Proving Temple's hypothesis for ¹A₁, ³T₂ and ¹T₂ in two electrons on charges 1, 3/2, 3/2, 3/2 and 3/2 (centred tetrahedron, R = 1.5 bohr)

Two electrons move in the continuum around fixed point charges: X(2), X(3), X(4) and X(5) form a regular tetrahedron, at a distance R from X(1) at its centre, where R = 1.5. In atomic units Ĥ = h₁ + h₂ + 1/r₁₂, with h = −∇²/2 − 1/r_X(1) − (3/2)/r_X(2) − (3/2)/r_X(3) − (3/2)/r_X(4) − (3/2)/r_X(5). Energies omit the Coulomb energy among the centres, 4·(3/2)/1.5 + 6·(9/4)/2.4495 ≈ 9.511. The point group is Td, with X(1) at (0, 0, 0) and X(2) at (0.87, 0.87, 0.87) and the others placed by symmetry. In each of the sectors ¹A₁ (totally symmetric), ³T₂ (transforming like z) and ¹T₂, the levels are E₀ ≤ E₁ ≤ …, with each multiplet counted once. How much repulsion must a bound on E₁ keep for Temple's inequality to bound E₀?

Bounds are rounded outwards (lower ones and ρ down, upper ones up). Gaps and widths come from the printed numbers, and the gaps are rounded up.

For a normalized ψ of K symmetrized correlated Gaussians, λ = ⟨Ĥ⟩ is an upper bound and r = (Ĥ − λ)ψ is the residual. If λ < ρ ≤ E₁, then (Ĥ − E₀)(Ĥ − ρ) ≥ 0, which gives Temple's E₀ ≥ λ − ‖r‖²/(ρ − λ). Even with half its kinetic energy, h is certified to stay above −5.7. So with T the electrons' kinetic energy and any s > 0, Ĥ + c ≥ (T + s)/2 for c = 11.4 + s/2. Dividing the product by Ĥ + c discounts the residual's short wavelengths, and gives the weighted bound E₀ ≥ λ − μ(ρ + c)/(ρ − λ) for a certified μ ≥ 2⟨r|(T + s)⁻¹|r⟩. Both norms are rounded up far enough to cover the rounding of λ.

The states of h below −1.2 are counted by the eigenvalues above 1 of its Birman–Schwinger kernel. Expanding that in 1425 Sturmians, with a bound on the rest, shows that eigenvalue number 27 is at most 0.961, so there are only 26: 4×a₁ + 5×t₂ + 2×e + t₁. Gaussian orbitals |i⟩ approximate those, and a₁ + t₂ more, marked °, allow for correlation. Bounds on their residuals prove h ≥ Σ eᵢ|i⟩⟨i| − 1.2(1 − P), where P projects on all 30. These are the main ones used below, with their radius about the centre of charge, their mean inverse distance from each kind of centre (which shows where they sit) and their e:

orbital | √⟨r²⟩ | ⟨1/r_X(1)⟩ | ⟨1/r_X(2)⟩ | e
1a₁ | 1.19 | 1.25 | 0.69 | −4.410
1t₂ | 1.64 | 0.71 | 0.74 | −3.491
2a₁ | 1.88 | 1.05 | 0.62 | −2.666
2t₂ | 2.00 | 0.60 | 0.55 | −2.340
3a₁ | 2.7 | 0.45 | 0.49 | −1.784
3t₂ | 3.0 | 0.46 | 0.40 | −1.767
1t₁ | 2.9 | 0.40 | 0.40 | −1.482
4a₁ | 3.5 | 0.48 | 0.35 | −1.449
5t₂ | 3.7 | 0.35 | 0.33 | −1.330
6t₂° | 2.9 | 0.66 | 0.61 | −0.817

Without repulsion a configuration has its bare energy, the sum of its e. A state with an electron outside P is only known to lie above −4.410 − 1.2 = −5.610, a ceiling on every bound from these orbitals. Bazley's projection restores part of the repulsion: by Cauchy–Schwarz, 1/r₁₂ is at least the operator that is (Q r₁₂ Q)⁻¹ on a set Q of configurations and 0 elsewhere, so that replacement lowers every level. A bound is set either by an eigenvalue of the matrix inside Q or by something left outside. Q starts from the lowest two configurations. Each later step adds the lowest one outside if that holds the bound down, and otherwise the one that gains most at that step. The first few give a certificate: with their bare energies D on a diagonal and a rounded matrix M ≥ Q r₁₂ Q, completing squares in D + M⁻¹ − x leaves as many negative ones as there are eigenvalues below x. That is done with the exact M⁻¹ and shown rounded, without terms under 0.0005, and rounding M and x can leave it a little below the table's row for the same configurations. The conclusions use each table's last row, and not these short certificates. Each table also shows how far below λ the two bounds on E₀ fall with that ρ, rounded up.

¹A₁ has 5·6/2 (a₁⊗a₁) + 6·7/2 (t₂⊗t₂) + 2·3/2 (e⊗e) + 1·2/2 (t₁⊗t₁) = 40 configurations. With K = 64 (58 s), λ = −8.061339, ‖r‖² = 0.0852, s = 2, c = 12.4 and μ = 3.06×10⁻⁵.

added to Q | its bare energy | ρ set by | ρ | ρ − λ | Temple gap | weighted gap
nothing |  | 1a₁ 2a₁ | −7.076 | 0.985339 | 0.0865 | 0.000166
(1a₁)² | −4.410 − 4.410 = −8.820 | 1a₁ 2a₁ | −7.076 | 0.985339 | 0.0865 | 0.000166
1a₁ 2a₁ | −4.410 − 2.666 = −7.076 | (1t₂)² | −6.982 | 1.079339 | 0.0790 | 0.000154
(1t₂)² | −3.491 − 3.491 = −6.982 | Q's matrix | −6.543 | 1.518339 | 0.0562 | 0.000119
(2a₁)² | −2.666 − 2.666 = −5.332 | Q's matrix | −6.523 | 1.538339 | 0.0554 | 0.000117
1a₁ 4a₁ | −4.410 − 1.449 = −5.859 | Q's matrix | −6.511 | 1.550339 | 0.0550 | 0.000117
1t₂ 3t₂ | −3.491 − 1.767 = −5.258 | Q's matrix | −6.501 | 1.560339 | 0.0547 | 0.000116
all 40 |  | Q's matrix | −6.472 | 1.589339 | 0.0537 | 0.000115

Dropping the repulsion already gives ρ > λ. For the first three, with x = −6.544:

rows of M | rows of M⁻¹, to four decimals | diagonal of D + M⁻¹ − x
1.545  −0.469  0.406 | 0.7257  0.1423  −0.1342 | −1.5503
−0.469  1.958  −0.460 | 0.1423  0.5731  0.1205 | 0.0411
0.406  −0.460  1.708 | −0.1342  0.1205  0.6498 | 0.2118

The quadratic form is about −1.550(v₁ − 0.092v₂ + 0.087v₃)² + 0.223(v₃ + 0.484v₂)² + 0.0018v₂². Outside Q nothing is below 1a₁ 3a₁ at −6.194, so E₁ ≥ −6.544, against the table's −6.543.

³T₂ has 5·6 (a₁⊗t₂) + 6·5/2 (t₂⊗t₂) + 6·2 (t₂⊗e) + 6·1 (t₂⊗t₁) + 2·1 (e⊗t₁) = 65 configurations. With K = 128 (81 s), λ = −7.3835012, ‖r‖² = 0.0615, s = 2, c = 12.4 and μ = 1.05×10⁻⁵.

added to Q | its bare energy | ρ set by | ρ | ρ − λ | Temple gap | weighted gap
nothing |  | 1a₁ 2t₂ | −6.750 | 0.6335012 | 0.0971 | 0.0000937
1a₁ 1t₂ | −4.410 − 3.491 = −7.901 | 1a₁ 2t₂ | −6.750 | 0.6335012 | 0.0971 | 0.0000937
1a₁ 2t₂ | −4.410 − 2.340 = −6.750 | Q's matrix | −6.299 | 1.0845012 | 0.0568 | 0.0000591
1a₁ 5t₂ | −4.410 − 1.330 = −5.740 | Q's matrix | −6.292 | 1.0915012 | 0.0564 | 0.0000588
2a₁ 2t₂ | −2.666 − 2.340 = −5.006 | Q's matrix | −6.288 | 1.0955012 | 0.0562 | 0.0000586
1a₁ 6t₂° | −4.410 − 0.817 = −5.227 | Q's matrix | −6.285 | 1.0985012 | 0.0560 | 0.0000585
1t₂ 1t₁ | −3.491 − 1.482 = −4.973 | Q's matrix | −6.283 | 1.1005012 | 0.0559 | 0.0000584
all 65 |  | Q's matrix | −6.270 | 1.1135012 | 0.0553 | 0.0000579

Dropping the repulsion already gives ρ > λ. For the first three, with x = −6.296:

rows of M | rows of M⁻¹, to four decimals | diagonal of D + M⁻¹ − x
2.13  0.00  0.05 | 0.4696  −0.0012  −0.0065 | −1.1354
0.00  2.23  −0.42 | −0.0012  0.4583  0.0522 | 0.0043
0.05  −0.42  3.69 | −0.0065  0.0522  0.2770 | 0.8330

The quadratic form is about −1.135(v₁ + 0.001v₂ + 0.006v₃)² + 0.833(v₃ + 0.063v₂)² + 0.0010v₂². Outside Q nothing is below 1a₁ 3t₂ at −6.177, so E₁ ≥ −6.296, against the table's −6.292.

¹T₂ has 5·6 (a₁⊗t₂) + 6·7/2 (t₂⊗t₂) + 6·2 (t₂⊗e) + 6·1 (t₂⊗t₁) + 2·1 (e⊗t₁) + 1·2/2 (t₁⊗t₁) = 72 configurations. With K = 128 (88 s), λ = −7.209449, ‖r‖² = 0.0776, s = 2, c = 12.4 and μ = 2.14×10⁻⁵.

added to Q | its bare energy | ρ set by | ρ | ρ − λ | Temple gap | weighted gap
nothing |  | (1t₂)² | −6.982 | 0.227449 | 0.342 | 0.000510
1a₁ 1t₂ | −4.410 − 3.491 = −7.901 | (1t₂)² | −6.982 | 0.227449 | 0.342 | 0.000510
(1t₂)² | −3.491 − 3.491 = −6.982 | 1a₁ 2t₂ | −6.750 | 0.459449 | 0.169 | 0.000264
1a₁ 2t₂ | −4.410 − 2.340 = −6.750 | Q's matrix | −6.434 | 0.775449 | 0.101 | 0.000165
1t₂ 3t₂ | −3.491 − 1.767 = −5.258 | Q's matrix | −6.424 | 0.785449 | 0.0988 | 0.000163
2a₁ 2t₂ | −2.666 − 2.340 = −5.006 | Q's matrix | −6.417 | 0.792449 | 0.0980 | 0.000162
1t₂ 2t₂ | −3.491 − 2.340 = −5.831 | Q's matrix | −6.412 | 0.797449 | 0.0974 | 0.000161
all 72 |  | Q's matrix | −6.390 | 0.819449 | 0.0947 | 0.000157

Dropping the repulsion already gives ρ > λ. For the first three, with x = −6.435:

rows of M | rows of M⁻¹, to four decimals | diagonal of D + M⁻¹ − x
1.654  −0.434  0.115 | 0.6426  0.1418  −0.0122 | −0.8234
−0.434  1.938  −0.338 | 0.1418  0.5619  0.0812 | 0.0149
0.115  −0.338  2.138 | −0.0122  0.0812  0.4812 | 0.1662

The quadratic form is about −0.823(v₁ − 0.172v₂ + 0.015v₃)² + 0.166(v₃ + 0.475v₂)² + 0.0017v₂². Outside Q nothing is below 1a₁ 3t₂ at −6.177, so E₁ ≥ −6.435, against the table's −6.434.

Below, E₀ is enclosed by λ and the smallest gap. Separate Ritz calculations bound E₁ from above. The width of E₀'s enclosure is given relative to the ionization energy (the ion's ground energy, from a separate trial function, less this level's upper bound: −4.409 + 8.061 = 3.652 for ¹A₁, −4.409 + 7.383 = 2.974 for ³T₂, −4.409 + 7.209 = 2.800 for ¹T₂).

sector | leading configurations of E₀ → E₁ (uncertified) | E₀ | width | E₁ | E₁ − E₀
¹A₁ | (1a₁)² (96%) → 1a₁ 2a₁ (77%) | [−8.061454, −8.061339] | 0.0031% | [−6.472, −6.402] | [1.589, 1.660]
³T₂ | 1a₁ 1t₂ (99%) → 1a₁ 2t₂ (98%) | [−7.3835591, −7.3835012] | 0.0019% | [−6.27, −6.249] | [1.113, 1.135]
¹T₂ | 1a₁ 1t₂ (93%) → (1t₂)² (60%) | [−7.209606, −7.209449] | 0.0056% | [−6.39, −6.344] | [0.819, 0.866]

The second Ritz value of ψ's Gaussians, −6.373 in ¹A₁, −6.185 in ³T₂ and −6.309 in ¹T₂, is above E₁ and would be a false ρ. The lowest triplet is ³T₂, as the same methods give ³A₁ ≥ −6.571, ³T₁ ≥ −6.539, ³E ≥ −6.082 and at least −5.610 in every other sector.